Magnetization curves of an Ising model on the sodalite net, with J₁, J₂, J₃, J₄ and J₅

The infinite sodalite net has sites (2,1,0), (1,2,0), (2,0,1), (0,2,1), (1,0,2), (0,1,2), repeated with periods (2,2,2), (2,−2,2) and (−2,2,2), with metric R² = x² + y² + z². Each site has a spin σ = ±1, and H = Σ J σᵢσⱼ, counting each pair once, with couplings labelled by symmetry class.

class | R² | example | pairs per site
1 | 2 | (2,1,0) to (1,2,0) | 2
2 | 4 | (2,−1,0) to (2,1,0) | 1
3 | 6 | (1,2,0) to (2,0,1) | 4
4 | 8 | (2,1,0) to (0,1,2) | 2
5 | 10 | (−2,1,0) to (1,2,0) | 4

Bound the least energy per site E₀ at each magnetization M from 0 to 1, for (J₁, J₂, J₃, J₄, J₅) = (6, 4, 1, −6, −1), (8, 2, 1, −2, 1), (5, −1, 2, 3, 1), (20, 9, 8, 1, 2) and (12, 4, 2, 5, 8).

With spatial averages M = ⟨σ⟩ and C = ⟨σᵢσⱼ⟩, the energy per site is E = 2J₁C₁ + J₂C₂ + 4J₃C₃ + 2J₄C₄ + 4J₅C₅. An inequality that holds in every state of a small cluster can be averaged over all the cluster's symmetry images. That makes it a linear constraint on these moments in any configuration, periodic or not. Below, a, b, c, … are the values on a cluster's sites, in order, and brackets give the classes of their pairs. Coexisting domains of two structures attain the chord between their points (M, E). Kanamori's method proves a chord to be E₀ by writing E minus the chord as a sum of nonnegative terms.

For (6, 4, 1, −6, −1), E = 12C₁ + 4C₂ + 4C₃ − 12C₄ − 4C₅. A search of periodic cells suggests these structures, with moments (M, C₁, C₂, C₃, C₄, C₅):
I: σ = −1 only where x − y − z ≡ 1 mod 4 (12-site cell); (0, 0, −1, 0, 1, 0); E = −16
II: σ = −1 only at (2,1,0), (2,0,1), (0,2,1), (0,1,2), with periods (4,0,0), (0,4,0), (0,0,4) (12-site cell); (1/3, 0, −1/3, 0, 1, 0); E = −40/3
III: σ = −1 only where z ≡ 1 mod 4 (12-site cell); (2/3, 1/3, 1/3, 1/3, 1, 1/3); E = −20/3
IV: σ = +1 everywhere; (1, 1, 1, 1, 1, 1); E = 4

On the pair a (2,−1,0), b (2,1,0) [in class 2], L₁ = ⟨(1−a)(1−b)⟩ = 1 − 2M + C₂ ≥ 0.
On the triangle a (1,−2,0), b (2,1,0), c (1,0,2) [bc in class 3; ac in 4; ab in 5], ⟨(b+c−a)²⟩ = 3 + 2C₃ − 2C₄ − 2C₅ ≥ 1, as the sum is odd, so L₂ = 1 + C₃ − C₄ − C₅ ≥ 0.
On (2,1,0), (2,0,1), (0,2,1) [ab in 1; ac in 3; bc in 4], (a+b−c)² ≥ 1 gives L₃ = 1 + C₁ − C₃ − C₄ ≥ 0.
On a (2,0,−1), b (2,−1,0), c (2,1,0), d (1,2,0), e (3,2,0), f (2,0,1) [ab, ac, bf, cd, ce, cf in 1; af, bc, de in 2; ad, ae, df, ef in 3; bd, be in 5], ⟨(a+b+c+d+e+f−1)²⟩ = 7 − 12M + 12C₁ + 6C₂ + 8C₃ + 4C₅ ≥ 1, so L₄ = 3 − 6M + 6C₁ + 3C₂ + 4C₃ + 2C₅ ≥ 0.
Chord I–II is exact, as E − (8M − 16) = L₁ + 6L₂ + 6L₃ + L₄ ≥ 0.
On the sites of L₄, ⟨(a+b+c+d+e+f−3)²⟩ = 15 − 36M + 12C₁ + 6C₂ + 8C₃ + 4C₅ ≥ 1, so L₅ = 7 − 18M + 6C₁ + 3C₂ + 4C₃ + 2C₅ ≥ 0.
Chord II–III is exact, as E − (20M − 20) = L₁ + 6L₂ + 6L₃ + L₅ ≥ 0.
On (2,1,0), (1,2,0) [in class 1], L₆ = ⟨(1−a)(1−b)⟩ = 1 − 2M + C₁ ≥ 0.
Chord III–IV is exact, as E − (32M − 28) = 4L₁ + 4L₂ + 12L₆ + 8(1 − C₄) ≥ 0.

So in a field, with energy E − hM, M = 0 for 0 < h < 8, M = 1/3 for 8 < h < 20, M = 2/3 for 20 < h < 32 and M = 1 for h > 32. A linear program at fixed M also bounds E₀, starting from the range that the one-site moment leaves each term alone (Fréchet's inequalities). The table gives its bound at the M of I, II and III as larger clusters are admitted, and the worst gap there, relative to the 16 by which I beats a random arrangement with the same M, which has E = 0.

M | 0 | 1/3 | 2/3 | gap
each term alone (Fréchet) | −36 | −68/3 | −28/3 | 125%
plus L on ≤ 3 sites | −28 | −52/3 | −20/3 | 75%
plus L on ≤ 6 sites | −16 | −40/3 | −20/3 | 0

For (8, 2, 1, −2, 1), E = 16C₁ + 2C₂ + 4C₃ − 4C₄ + 4C₅. The candidates are:
V: σ = −1 only at (2,1,0), (2,0,1), (0,2,1), (0,1,2), (2,0,3), (0,2,3), with periods (4,0,0), (0,4,0), (0,0,4) (12-site cell); (0, −1/3, 1/3, −1/3, 1, −1/3); E = −34/3
VI: σ = −1 only where y ≡ 1 mod 2 (6-site cell); (1/3, −1/3, 1, −1/3, 1, −1/3); E = −10
III: M = 2/3, E = 14/3
IV: M = 1, E = 22

On (1,−2,0), (2,1,0), (2,0,1) [bc in 1; ac in 3; ab in 5], (a+b+c)² ≥ 1 gives L₇ = 1 + C₁ + C₃ + C₅ ≥ 0.
On (2,1,0), (1,2,0), (2,0,1) [ab, ac in 1; bc in 3], (a+b+c)² ≥ 1 gives L₈ = 1 + 2C₁ + C₃ ≥ 0.
Chord V–VI is exact, as E − (4M − 34/3) = 4L₃ + (2/3)L₄ + (8/3)L₇ + (8/3)L₈ ≥ 0.
On (−2,1,0), (1,2,0) [in class 5], L₉ = ⟨(1−a)(1−b)⟩ = 1 − 2M + C₅ ≥ 0.
Chord VI–III is exact, as E − (44M − 74/3) = (4/3)L₂ + (2/3)L₅ + 12L₆ + 4L₉ + (8/3)(1 − C₄) ≥ 0.
Chord III–IV is exact, as E − (52M − 30) = 2L₁ + 4L₂ + 16L₆ + 8L₉ ≥ 0.
So M = 0 for 0 < h < 4, M = 1/3 for 4 < h < 44, M = 2/3 for 44 < h < 52 and M = 1 for h > 52.

For (5, −1, 2, 3, 1), E = 10C₁ − C₂ + 8C₃ + 6C₄ + 4C₅. The candidates are:
VII: σ = −1 only at (1,2,0), (3,2,0), (2,0,1), (0,1,2), (0,3,2), (2,0,3), with periods (4,0,0), (0,4,0), (0,0,4) (12-site cell); (0, −1, 1, 1, −1, −1); E = −13
VIII: σ = −1 only where 2x + y ≡ 0 mod 4 (12-site cell); (1/3, −1/3, 1, 1/3, −1/3, −1/3); E = −5
IX: σ = −1 only at (1,0,2), (3,0,2), with periods (4,0,0), (0,4,0), (0,0,4) (12-site cell); (2/3, 1/3, 1, 1/3, 1/3, 1/3); E = 25/3
IV: M = 1, E = 27

On the rectangle a (2,1,0), b (2,0,1), c (0,2,1), d (0,1,2) [ab, cd in 1; ac, bd in 3; ad, bc in 4], ⟨(a+b+c+d−1)²⟩ = 5 − 8M + 4C₁ + 4C₃ + 4C₄ ≥ 1, so L₁₀ = 1 − 2M + C₁ + C₃ + C₄ ≥ 0.
On a (2,1,0), b (1,2,0), c (2,0,1), d (0,2,1) [ab, ac, bd in 1; ad, bc in 3; cd in 4], ⟨(a+b+c+d−1)²⟩ = 5 − 8M + 6C₁ + 4C₃ + 2C₄ ≥ 1, so L₁₁ = 2 − 4M + 3C₁ + 2C₃ + C₄ ≥ 0.
Chord VII–VIII is exact, as E − (24M − 13) = 4L₉ + 4L₁₀ + 2L₁₁ + (1 − C₂) ≥ 0.
On (2,1,0), (0,1,2) [in class 4], L₁₂ = ⟨(1−a)(1−b)⟩ = 1 − 2M + C₄ ≥ 0.
On the regular hexagon a (2,1,0), b (1,2,0), c (2,0,1), d (0,2,1), e (1,0,2), f (0,1,2) [ab, ac, bd, ce, df, ef in 1; ad, ae, bc, bf, cf, de in 3; af, be, cd in 4], ⟨(a+b+c+d+e+f−3)²⟩ = 15 − 36M + 12C₁ + 12C₃ + 6C₄ ≥ 1, so L₁₃ = 7 − 18M + 6C₁ + 6C₃ + 3C₄ ≥ 0.
Chord VIII–IX is exact, as E − (40M − 55/3) = 2L₆ + 4L₉ + 2L₁₂ + (4/3)L₁₃ + (1 − C₂) ≥ 0.
On (1,2,0), (2,0,1) [in class 3], L₁₄ = ⟨(1−a)(1−b)⟩ = 1 − 2M + C₃ ≥ 0.
Chord IX–IV is exact, as E − (56M − 29) = 10L₆ + 4L₉ + 6L₁₂ + 8L₁₄ + (1 − C₂) ≥ 0.
So M = 0 for 0 < h < 24, M = 1/3 for 24 < h < 40, M = 2/3 for 40 < h < 56 and M = 1 for h > 56.

For (20, 9, 8, 1, 2), E = 40C₁ + 9C₂ + 32C₃ + 2C₄ + 8C₅. The candidates are:
X: σ = −1 only at (2,1,0), (2,0,1), (0,2,1), with periods (2,2,2), (2,−2,2), (−2,2,2) (6-site cell); (0, −1/3, 1/3, −1/3, 1/3, −1/3); E = −23
VI: M = 1/3, E = −47/3
XI: σ = −1 only at (0,1,2), with periods (2,2,2), (2,−2,2), (−2,2,2) (6-site cell); (2/3, 1/3, 1/3, 1/3, 1/3, 1/3); E = 91/3
IV: M = 1, E = 91

On (1,2,0), (2,0,1), (0,1,2) [all pairs in class 3], (a+b+c)² ≥ 1 gives L₁₅ = 1 + 3C₃ ≥ 0.
On the sites of L₁₃, ⟨(a+b+c+d+e+f−1)²⟩ = 7 − 12M + 12C₁ + 12C₃ + 6C₄ ≥ 1, so L₁₆ = 1 − 2M + 2C₁ + 2C₃ + C₄ ≥ 0.
Chord X–VI is exact, as E − (22M − 23) = 3L₄ + 2L₇ + 8L₈ + 2L₁₅ + 2L₁₆ ≥ 0.
Chord VI–XI is exact, as E − (138M − 185/3) = 3L₅ + 18L₆ + 2L₉ + (2/3)L₁₃ + 16L₁₄ ≥ 0.
Chord XI–IV is exact, as E − (182M − 91) = 9L₁ + 40L₆ + 8L₉ + 2L₁₂ + 32L₁₄ ≥ 0.
So M = 0 for 0 < h < 22, M = 1/3 for 22 < h < 138, M = 2/3 for 138 < h < 182 and M = 1 for h > 182.

For (12, 4, 2, 5, 8), E = 24C₁ + 4C₂ + 8C₃ + 10C₄ + 32C₅. The candidates are:
VII: M = 0, E = −54
XII: σ = −1 only at (0,−1,−2), (0,1,−2), (0,3,−2), (−2,0,−1), (−1,−2,0), (1,−2,0), (3,−2,0), (1,2,0), (3,2,0), (5,2,0), (−2,0,1), (2,0,1), (0,1,2), (0,3,2), (0,5,2), (−2,0,3), (2,0,3), (2,0,5), with periods (4,4,4), (4,−4,4), (−4,4,4) (48-site cell); (1/4, −1/2, 1/2, 1/2, −1/2, −1/2); E = −27
XIII: σ = −1 only at (2,1,0), (1,0,2), (0,2,3), with periods (4,0,0), (0,4,0), (0,0,4) (12-site cell); (1/2, 0, 0, 1/2, 0, 0); E = 4
XI: M = 2/3, E = 26
IV: M = 1, E = 78

On a (2,−1,0), b (2,1,0), c (1,2,0), d (3,2,0) [bc, bd in 1; ab, cd in 2; ac, ad in 5], ⟨(a+b+c+d−1)²⟩ = 5 − 8M + 4C₁ + 4C₂ + 4C₅ ≥ 1, so L₁₇ = 1 − 2M + C₁ + C₂ + C₅ ≥ 0.
Chord VII–XII is exact, as E − (108M − 54) = 12L₆ + 28L₉ + 6L₁₂ + 4L₁₆ + 4L₁₇ ≥ 0.
On a (2,0,−1), b (2,−1,0), c (2,1,0), d (1,2,0), e (3,2,0), f (2,0,1), g (0,2,1), k (1,0,2), l (3,0,2), m (0,1,2), add these lines, whose means follow the arrows:
  −2(g + m) − 5(c + d + e + f + k + l) − 7(a + b) → −48M
  3ab + 2(ac + bf) + cd + ce + cf + dg + fk + fl + km → 14C₁
  af + bc + de + kl → 4C₂
  ad + ae + bk + bl + ck + cl + df + ef → 8C₃
  cm + dk + el + fg → 4C₄
  2(ak + al + bd + be) + eg + lm → 10C₅
  dl + ek − (ag + bm) → 0, in a further class 6, with R² = 12
Over 2¹⁰ states the least sum is −20, so L₁₈ = 10 − 24M + 7C₁ + 2C₂ + 4C₃ + 2C₄ + 5C₅ ≥ 0.
Chord XII–XIII is exact, as E − (124M − 58) = 10L₆ + 22L₉ + 6L₁₂ + 2L₁₈ ≥ 0.
On a (2,0,−1), b (2,−1,0), c (2,1,0), d (1,2,0), e (2,0,1), f (1,0,2) [ab, ac, be, cd, ce, ef in 1; ae, bc in 2; ad, bf, cf, de in 3; df in 4; af, bd in 5], ⟨(a+b+c+d+e+f−3)²⟩ = 15 − 36M + 12C₁ + 4C₂ + 8C₃ + 2C₄ + 4C₅ ≥ 1, so L₁₉ = 7 − 18M + 6C₁ + 2C₂ + 4C₃ + C₄ + 2C₅ ≥ 0.
Chord XIII–XI is exact, as E − (132M − 62) = 12L₆ + 28L₉ + 8L₁₂ + 2L₁₉ ≥ 0.
Chord XI–IV is exact, as E − (156M − 78) = 4L₁ + 24L₆ + 32L₉ + 10L₁₂ + 8L₁₄ ≥ 0.
So M = 0 for 0 < h < 108, M = 1/4 for 108 < h < 124, M = 1/2 for 124 < h < 132, M = 2/3 for 132 < h < 156 and M = 1 for h > 156. At M = 0 the linear program's bound, with Fréchet's inequalities always kept, drops from −54 to −170/3 without L₁₇. No other single L matters there.

The searches whose results were kept took 0.5 s, with candidate clusters and inequalities already listed.